Order of two Bloch levels at Y in an orthorhombic lattice with space group Pmma

A particle in the infinite continuum has H = −∇² + V, with

V = −0.2 C₁ + 0.2 C₂ − 0.3 C₃
C₁ = cos y
C₂ = cos z
C₃ = sin x cos y sin z

The coordinates are the phases bᵢ·r of the cell's reciprocal basis, so ∇² = ∂x² + 1.5∂y² + 2∂z², with energies in units of ħ²b₁²/2m. Reciprocal vectors G = (h, j, l) have integer entries, and |G|² = h² + 1.5j² + 2l².

At Bloch vector k = (0, 1/2, 0), sector A is even under (x, y, z) → (−x + π, y, z) and (x + π, y, −z), and odd under (x, −y, z). Sector B is even under (−x + π, y, z), (x, −y, z) and (x + π, −y, −z). Bound their lowest levels, E_A and E_B, and Δ = E_B − E_A.

Bounds and percentage ranges are rounded outwards (lower limits down, upper ones up). Percentages and bounds on Δ come from the printed numbers.

Term by term V ≥ −(0.2×1 + 0.2×1 + 0.3×1) = −0.7, and subdividing the cell proves V ≥ v = −0.561.

Sector A has symmetrized waves of kinetic energy 0.375, 2.375, 3.375, …, of which nine are needed.

function | kinetic energy t | mean square
f₁ = sin(y/2) | 0.375 | 1/2
f₂ = sin(y/2) cos z | 2.375 | 1/4
f₃ = sin x sin(y/2) sin z | 3.375 | 1/8
f₄ = sin(3y/2) | 3.375 | 1/2
f₅ = sin(3y/2) cos z | 5.375 | 1/4
f₆ = sin x sin(3y/2) sin z | 6.375 | 1/8
f₇ = sin(y/2) cos 2z | 8.375 | 1/4
f₈ = sin x sin(y/2) sin 2z | 9.375 | 1/8
f₉ = sin x sin(3y/2) sin 2z | 12.375 | 1/8

C₁f₁ = −(1/2) f₁ + (1/2) f₄
C₂f₁ = f₂
C₃f₁ = −(1/2) f₃ + (1/2) f₆
Vf₁ = 0.1 f₁ + 0.2 f₂ + 0.15 f₃ − 0.1 f₄ − 0.15 f₆
C₁f₂ = −(1/2) f₂ + (1/2) f₅
C₂f₂ = (1/2) f₁ + (1/2) f₇
C₃f₂ = −(1/4) f₈ + (1/4) f₉
Vf₂ = 0.1 f₁ + 0.1 f₂ − 0.1 f₅ + 0.1 f₇ + 0.075 f₈ − 0.075 f₉

So f₁ has energy θ = 0.375 + 0.1 = 0.475, and squared couplings (after normalization) w₂ = 0.2²/2 = 0.02, w₃ = 0.15²/4 = 0.005625, w₄ = 0.1² = 0.01 and w₆ = 0.15²/4 = 0.005625. Orthogonal to f₁ and f₂, H ≥ t + v ≥ 3.375 − 0.561 = 2.814. So E = 0.4573 is a lower bound if the Schur complement of H − E on f₁ and f₂ is nonnegative. Each other function lowers that by at most the product of its couplings over t + v − E, which leaves 1/2 × [[a, b], [b, c]], with
a = 0.0177 − 0.015625/2.3567 − 0.005625/5.3567 ≥ 0.01001
c = 1.00885 − 0.005/4.3567 − 0.005/7.3567 − (9/6400)/8.3567 − (9/6400)/11.3567 ≥ 1.00673
b = 0.1
As a > 0 and ac ≥ b², E_A ≥ 0.4573. From above, f₁ + u f₂ has energy (0.475 + 0.2 u + 1.2375 u²)/(1 + 0.5 u²), and u = −0.1 gives E_A ≤ 0.4651.

Sector B starts at t = 0.375, 2.375, 3.375, …, of which nine are needed.

function | t | mean square
g₁ = cos(y/2) | 0.375 | 1/2
g₂ = cos(y/2) cos z | 2.375 | 1/4
g₃ = sin x cos(y/2) sin z | 3.375 | 1/8
g₄ = cos(3y/2) | 3.375 | 1/2
g₅ = cos(3y/2) cos z | 5.375 | 1/4
g₆ = sin x cos(3y/2) sin z | 6.375 | 1/8
g₇ = cos(y/2) cos 2z | 8.375 | 1/4
g₈ = sin x cos(y/2) sin 2z | 9.375 | 1/8
g₉ = sin x cos(3y/2) sin 2z | 12.375 | 1/8

C₁g₁ = (1/2) g₁ + (1/2) g₄
C₂g₁ = g₂
C₃g₁ = (1/2) g₃ + (1/2) g₆
Vg₁ = −0.1 g₁ + 0.2 g₂ − 0.15 g₃ − 0.1 g₄ − 0.15 g₆
C₁g₂ = (1/2) g₂ + (1/2) g₅
C₂g₂ = (1/2) g₁ + (1/2) g₇
C₃g₂ = (1/4) g₈ + (1/4) g₉
Vg₂ = 0.1 g₁ − 0.1 g₂ − 0.1 g₅ + 0.1 g₇ − 0.075 g₈ − 0.075 g₉

Here θ = 0.375 − 0.1 = 0.275, and w₂ = 0.2²/2 = 0.02, w₃ = 0.15²/4 = 0.005625, w₄ = 0.1² = 0.01 and w₆ = 0.15²/4 = 0.005625. Keeping g₁ and g₂, with E = 0.2579 below 3.375 − 0.561:
a = 0.0171 − 0.015625/2.5561 − 0.005625/5.5561 ≥ 0.00997
c = 1.00855 − 0.005/4.5561 − 0.005/7.5561 − (9/6400)/8.5561 − (9/6400)/11.5561 ≥ 1.0065
b = 0.1
As a > 0 and ac ≥ b², E_B ≥ 0.2579. From above, g₁ + u g₂ has energy (0.275 + 0.2 u + 1.1375 u²)/(1 + 0.5 u²), and u = −0.1 gives E_B ≤ 0.2651.

So far −0.2072 ≤ Δ ≤ −0.1922, which already puts B lower. Now let P project on a sector's n functions of least kinetic energy, listed above or not. Ritz's upper bound ignores the rest. Schur's lower bound keeps the couplings to them, but lowers V to −0.561 among them. Aronszajn's lowers W = V + 0.561 ≥ 0 to WP(PWP)⁻¹PW, and also bounds the second level, which Temple's inequality needs.

sector | n | Ritz (upper) | Schur | Aronszajn | Temple | (upper − best lower)/splitting | time
A | 1 | 0.475 | 0.452 | 0.453 | 0.445 | 11% | 5 ms
A | 4 | 0.4600 | 0.4588 | 0.4588 | 0.4571 | 0.60% | 4 ms
A | 9 | 0.458989 | 0.458975 | 0.458975 | 0.458927 | 0.0070% | 5 ms
A | 20 | 0.45897607 | 0.45897597 | 0.45897597 | 0.45897536 | 5.0×10⁻⁵% | 5 ms
B | 1 | 0.275 | 0.255 | 0.255 | 0.249 | 10% | 4 ms
B | 4 | 0.2599 | 0.2587 | 0.2587 | 0.2567 | 0.60% | 4 ms
B | 9 | 0.258871 | 0.258856 | 0.258857 | 0.258807 | 0.0070% | 5 ms
B | 20 | 0.25885773 | 0.25885760 | 0.25885760 | 0.25885685 | 6.5×10⁻⁵% | 6 ms

Hence −0.20011847 ≤ Δ ≤ −0.20011824, and B is lower. Among all the levels at this k (uncertified), E_A is band 2 and E_B is band 1.

First-order perturbation theory gives Δ = −0.2. Second order gives 0.475 − 0.02/2 − 0.015625/3 − 0.005625/6 ≈ 0.45885417 for A, which is provably too low, by about 0.061% of |Δ|. For B it gives 0.275 − 0.02/2 − 0.015625/3 − 0.005625/6 ≈ 0.25885417, which is provably too low, by 0.0017% to 0.0018% of |Δ|.

Against E_B ≈ 0.258857613 (from a more precise calculation), at n = 9 the Ritz value, 0.258870923, is 0.000013310 too high and the Schur bound, 0.258856937, is 0.000000676 too low. The omitted part of the state has mean kinetic energy 9.8 and mean potential −0.11 (uncertified), where the bound assumes −0.561. Giving every omitted function the least of their kinetic energies, 8.375, makes the Schur bound 0.258853954, which multiplies its error by 5.4. Using the floor −0.7 instead makes the Schur bound 0.258856715, which multiplies its error by 1.3.